Casimir bounds for Cu₁₅Ni as a polyhedron of 5 quadrilaterals and 6 pentagons

Sites 1…6, 8…16 are Cu²⁺ (s = 1/2); site 7 is Ni²⁺ (s = 1). H = Σ J Sᵢ·Sⱼ over 25 bonds (model values, cm⁻¹):
J = 60 on 1–7, 2–3, 4–5, 6–7, 7–8, 7–10, 7–12, 9–16, 11–15, 13–14
J = 30 on 1–2, 1–13, 2–6, 3–4, 3–14, 4–16, 5–6, 5–8, 8–9, 9–10, 10–11, 11–12, 12–13, 14–15, 15–16
Bound E₀, the lowest of its 98,304 energies, by splitting H into solvable pieces.

Bounds are rounded outwards (lower ones down, upper ones up). Gaps, the slack and its shares come from the printed numbers.

If H is a sum of pieces, E₀ is at least the sum of their lowest eigenvalues. S(A) sums the spins on the sites A, so S(A)² = Σ s(s+1) + 2Σ Sᵢ·Sⱼ. Two such spins of sizes a and b, coupled to c (written a ⊗ b → c), have S(A)·S(B) = [c(c+1) − a(a+1) − b(b+1)]/2. Images are under the 10 symmetries generated by (2 13)(3 14)(4 15)(5 11)(6 12)(8 10) and (1 6)(4 14)(5 13)(8 12)(9 11)(15 16).

Minimizing each bond, E₀ ≥ −15×30×(1/2)×(1/2 + 1) − 5×60×(1/2)×(1 + 1) − 5×60×(1/2)×(1/2 + 1) = −862.5. That would need S₇·S(1,6,8,10,12) = −5×1 = −5, below its minimum −3.5.

A star is a site with some of its neighbours. A linear program shares the couplings among stars:
  60 S₇·S(1,6,8,10,12) ≥ −60×1×(5/2 + 1) = −210
  30 S₂·S(1,3,6) ≥ −30×(1/2)×(3/2 + 1) = −37.5; likewise S₅·S(4,6,8), S₉·S(8,10,16), S₁₁·S(10,12,15) and S₁₃·S(1,12,14)
  15 S₃·S(2,4) ≥ −15×(1/2)×(1 + 1) = −15 [10 images]
Pairs in several pieces get their full J: 30 + 2×15 = 60 on 2–3; 2×15 = 30 on 3–4 (and pairs equivalent by symmetry). So E₀ ≥ −210 − 5×37.5 − 10×15 = −547.5. Bicliques such as S(1,6)·S(2,7) gain nothing.

S(A)², S(B)² and S(A)·S(B) commute, so mixed pieces are solvable too, bonded or not:
  −(45/67) S(1,2,3)·S(5,6,8) + (45/134) S(1,2,3)² + (15/134) S(5,6,8)² is least at 3/2 ⊗ 3/2 → 3: −(45/67)×(9/4) + (45/134)×(15/4) + (15/134)×(15/4) = 45/268 [10 images]
  −(315/67) S(2,3)·S(1,5,6,13) + (315/67) S(2,3)² is least at 1 ⊗ 2 → 3: −(315/67)×2 + (315/67)×2 = 0 [5 images]
  60 S₇·S(1,6,8,10,12) + (45/67) S(1,6,8,10,12)² is least at 1 ⊗ 5/2 → 3/2: 60×(−7/2) + (45/67)×(35/4) = −54705/268
  −(90/67) S₁·S(2,3,6,14) + (45/134) S(2,3,6,14)² is least at 1/2 ⊗ 1 → 3/2: −(90/67)×(1/2) + (45/134)×2 = 0 [10 images]
  (360/67) S₂·S(1,3,5,6) + (45/67) S(1,3,5,6)² is least at 1/2 ⊗ 2 → 3/2: (360/67)×(−3/2) + (45/67)×6 = −270/67 [10 images]
  (1530/67) S₂·S(1,3,6) + (135/67) S(1,3,6)² is least at 1/2 ⊗ 3/2 → 1: (1530/67)×(−5/4) + (135/67)×(15/4) = −5625/268 [5 images]
  (960/67) S₃·S(2,4,14) + (225/134) S(2,4,14)² is least at 1/2 ⊗ 3/2 → 1: (960/67)×(−5/4) + (225/134)×(15/4) = −6225/536 [5 images]
  −(300/67) S₁·S₆ ≥ −(300/67)×(1/2)×(1/2) = −75/67; likewise S₁·S₁₂, S₆·S₈, S₈·S₁₀ and S₁₀·S₁₂
  −(225/67) S₃·S₁₅ ≥ −(225/67)×(1/2)×(1/2) = −225/268; likewise S₃·S₁₆, S₄·S₁₄, S₄·S₁₅ and S₁₄·S₁₆
Pairs in several pieces get their full J: 1530/67 + 2×360/67 + 90/67 + 2×45/67 + 2×15/67 − 45/67 − 90/67 − 315/67 = 30 on 1–2; 270/67 + 2×90/67 + 2×45/67 − 45/67 − 2×90/67 − 315/67 = 0 on 1–3; 45/67 − 45/67 = 0 on 1–4; 90/67 − 2×45/67 = 0 on 1–5, 1–8; 270/67 + 3×90/67 + 2×15/67 − 2×45/67 − 2×90/67 − 300/67 = 0 on 1–6; 1530/67 + 960/67 + 630/67 + 2×360/67 + 4×45/67 = 60 on 2–3; 225/67 + 90/67 + 45/67 − 45/67 − 315/67 = 0 on 2–4; 2×360/67 − 2×45/67 − 2×315/67 = 0 on 2–5; 2×960/67 + 2×45/67 = 30 on 3–4; 225/67 − 225/67 = 0 on 3–15 (and pairs equivalent by symmetry). Subtract the squares' s(s+1) terms, (21375/134)×(3/4) = 64125/536. So E₀ ≥ 10×45/268 − 54705/268 − 10×270/67 − 5×5625/268 − 5×6225/536 − 5×75/67 − 5×225/268 − 64125/536 = −71715/134.

Any state's mean energy bounds E₀ from above. A collinear state with 2, 4, 7, 9, 11, 13 down frustrates 3–14, 5–6, 5–8, 14–15, 15–16 and gives −5×30 − 5×15 − 10×7.5 + 5×7.5 = −262.5. In a coupled state Sᵢ acts as gᵢS(A) (projection theorem), with g = 1 at first. Joining A to B adds the energy K times the product S(A)·S(B), where K = Σ J gᵢgⱼ over the bonds between them:
  Align S(1,6,8,10,12) to 5/2: g = 1/5.
  S₉ with S₁₆, 1/2 ⊗ 1/2 → 0: product (0 − 0.75 − 0.75)/2 = −0.75, K = 60, energy −45.
  S₁₁ with S₁₅, 1/2 ⊗ 1/2 → 0: product (0 − 0.75 − 0.75)/2 = −0.75, K = 60, energy −45.
  S₂ with S₃, 1/2 ⊗ 1/2 → 0: product (0 − 0.75 − 0.75)/2 = −0.75, K = 60, energy −45.
  S₁₃ with S₁₄, 1/2 ⊗ 1/2 → 0: product (0 − 0.75 − 0.75)/2 = −0.75, K = 60, energy −45.
  S₄ with S₅, 1/2 ⊗ 1/2 → 0: product (0 − 0.75 − 0.75)/2 = −0.75, K = 60, energy −45.
  S(1,6,8,10,12) with S₇, 5/2 ⊗ 1 → 3/2: product (3.75 − 8.75 − 2)/2 = −3.5, K = 5×60×(1/5) = 60, energy −210.
So E₀ ≤ −5×45 − 210 = −435, with S = 3/2 carried by S(1,6,7,8,10,12).

method | certified E₀ | relative gap to −463.50
25 bonds | ≥ −862.50 | 86%
+ 86 stars | ≥ −547.50 | 18%
+ 5 bicliques | ≥ −547.50 | 18%
56 pieces as above | ≥ −535.19 | 15%
best mixed pieces found on pairs, ≤ 6 connected sites, stars or bicliques (0.2 s) | ≥ −530.50 | 14%
SDP, ⟨O†O⟩ ≥ 0 for O linear in the spins (18 moments, <0.1 s) | ≥ −804.74 | 74%
SDP, O quadratic (621 moments, 1 s) | ≥ −469.72 | 1.3%
collinear | ≤ −262.50 | 43%
coupled | ≤ −435.00 | 6.1%
matrix-product state (80 multiplets kept, S = 3/2, 2 s) | ≤ −463.50 | 0

Uncertified ⟨Sᵢ·Sⱼ⟩, averaged over images, in the matrix-product state (coupled state in brackets): −0.143 (0.000) on 1–2, −0.689 (−0.700) on 1–7, −0.688 (−0.750) on 2–3, −0.048 (0.000) on 3–4. The last split's slack, −463.5 + 535.19 = 71.69, divides among its pieces by how far their means in that state (from unrounded correlations) exceed their minima:
piece | mean | minimum | share with images
(1530/67) S₂·S(1,3,6) + (135/67) S(1,3,6)² | −15.8 | −5625/268 | 36%
(960/67) S₃·S(2,4,14) + (225/134) S(2,4,14)² | −7.04 | −6225/536 | 32%
(360/67) S₂·S(1,3,5,6) + (45/67) S(1,3,5,6)² | −3.07 | −270/67 | 13%
−(315/67) S(2,3)·S(1,5,6,13) + (315/67) S(2,3)² | 0.87 | 0 | 6%
−(225/67) S₃·S₁₅ | −0.13 | −225/268 | 5%
60 S₇·S(1,6,8,10,12) + (45/67) S(1,6,8,10,12)² | −201.1 | −54705/268 | 4%
−(90/67) S₁·S(2,3,6,14) + (45/134) S(2,3,6,14)² | 0.12 | 0 | 2%
−(45/67) S(1,2,3)·S(5,6,8) + (45/134) S(1,2,3)² + (15/134) S(5,6,8)² | 0.26 | 45/268 | 1%
−(300/67) S₁·S₆ | −1.09 | −75/67 | <0.5%
Rounding makes the shares total 99%.